Borromean windows of AABB and its parts, in soft-core wells

Particles move in the three-dimensional continuum at zero total momentum, with H = Σkᵢpᵢ² + gΣxᵢⱼ v(rᵢⱼ), p = −i∇ and v(r) = 4 exp(−(r/0.3)²) − exp(−r²). Here k = ħ²/2m is 1/5 for A and 1 for B, and x is 0.33 for AA, 1 for AB and 0.83 for BB. Like particles are bosons. For AAB, ABB and AABB, numbered as written, bound the critical g above which H has negative spectrum. Which can be bound while none of their parts is?

Bounds are rounded outwards (lower ones down, upper ones up), which can only narrow a proved window. The table's ratios come from the printed bounds, and are also rounded outwards.

Counting nodes at zero energy shows that p² + gv first binds at g₀ ∈ [3.2572, 3.2573]. So a pair binds at g₀(kᵢ + kⱼ)/x, which is in [3.948, 3.949] for AA, [3.908, 3.909] for AB and [7.848, 7.849] for BB.
If the kinetic energy T is at least Σaᵢⱼpᵢⱼ², with each pᵢⱼ conjugate to rᵢⱼ, then H ≥ 0 for g ≤ g₀ min(a/x). The naive shares (kᵢ + kⱼ)/(number of bodies − 1) drop each pair's overall motion, and Hall and Post's (kᵢ + kⱼ)(mᵢ + mⱼ)/Σm do not. Better still, take a simplex with squared edges Dᵢⱼ, put (Dⱼₗ − Dᵢₗ)/2Dᵢⱼ of each spectator's pₗ into pᵢⱼ, match T whenever pᵢ = −pⱼ and the rest vanish, and tune D until a is nearly proportional to x. Shares and their equations are exact rationals, used unrounded, and decimals of a/x are rounded down. In the other direction, a trial state has negative energy above g = ⟨T⟩/⟨−Σxv⟩.

AAB. For AA and AB, the naive a/x = (20/33, 3/5) gives 1.954, and Hall and Post's (1.101, 0.6545) gives 2.131. Edges D₁₂ = 8 and D₁₃ = 13 give p₁₂ = (p₁ − p₂)/2 and p₁₃ = (p₁ − p₃)/2 + (5/26)p₂. Matching needs
a₁₂ + (32/169) a₁₃ = 2/5
(1/4) a₁₂ + (250/169) a₁₃ = 6/5
so T = (14/55) p₁₂² + (169/220) (p₁₃² + p₂₃²). Now a/x ≥ (0.7713, 0.7681), and nothing binds up to 2.501.

ABB. For AB and BB, the naive a/x = (3/5, 1.204) gives 1.954, and Hall and Post's (36/35, 0.6884) gives 2.242. Edges D₁₂ = 12 and D₂₃ = 19 give p₁₂ = (p₁ − p₂)/2 + (7/24)p₃ and p₂₃ = (p₂ − p₃)/2. Matching needs
1.0434 a₁₂ + (1/4) a₂₃ ≈ 1.2
1.2535 a₁₂ + a₂₃ ≈ 2
so T ≈ 0.9589 (p₁₂² + p₁₃²) + 0.7981 p₂₃². Now a/x ≥ (0.9588, 0.9615), and nothing binds up to 3.123.

AABB. For AA, AB and BB, the naive a/x = (0.4040, 2/5, 0.8032) gives 1.302, and Hall and Post's (1.010, 3/5, 0.4016) gives 1.308. Edges D₁₂ = 36, D₁₃ = 66 and D₃₄ = 100 give p₁₂ = (p₁ − p₂)/2, p₁₃ = (p₁ − p₃)/2 + (5/22)p₂ + (17/66)p₄ and p₃₄ = (p₃ − p₄)/2. Matching needs
a₁₂ + 0.2975 a₁₃ ≈ 0.4
(1/4) a₁₂ + 1.5886 a₁₃ + (1/4) a₃₄ ≈ 1.2
2.2957 a₁₃ + a₃₄ ≈ 2
so T ≈ 0.2102 p₁₂² + 0.6381 (p₁₃² + p₁₄² + p₂₃² + p₂₄²) + 0.5352 p₃₄². Now a/x ≥ (0.6368, 0.6380, 0.6447), and nothing binds up to 2.074.

Sums of correlated Gaussians (their number and time in brackets) give upper bounds. The last column is the critical g relative to the g at which one of the cluster's pairs first binds, so it is at most 1.
cluster | critical g ≥ | ≤, small basis | ≤, large basis | ratio
AAB | 2.501 | 3.018 (8, 0.1 s) | 2.992 (32, 0.9 s) | [0.639, 0.766]
ABB | 3.123 | 3.684 (8, 0.1 s) | 3.647 (32, 0.7 s) | [0.798, 0.934]
AABB | 2.074 | 2.625 (10, 0.4 s) | 2.609 (48, 6.8 s) | [0.530, 0.668]
AAB is bound with no bound part for 2.992 < g ≤ 3.908. ABB is bound with no bound part for 3.647 < g ≤ 3.908. AABB has negative spectrum before any pair does, but AAB is only excluded up to 2.501, so which of them binds first is undecided.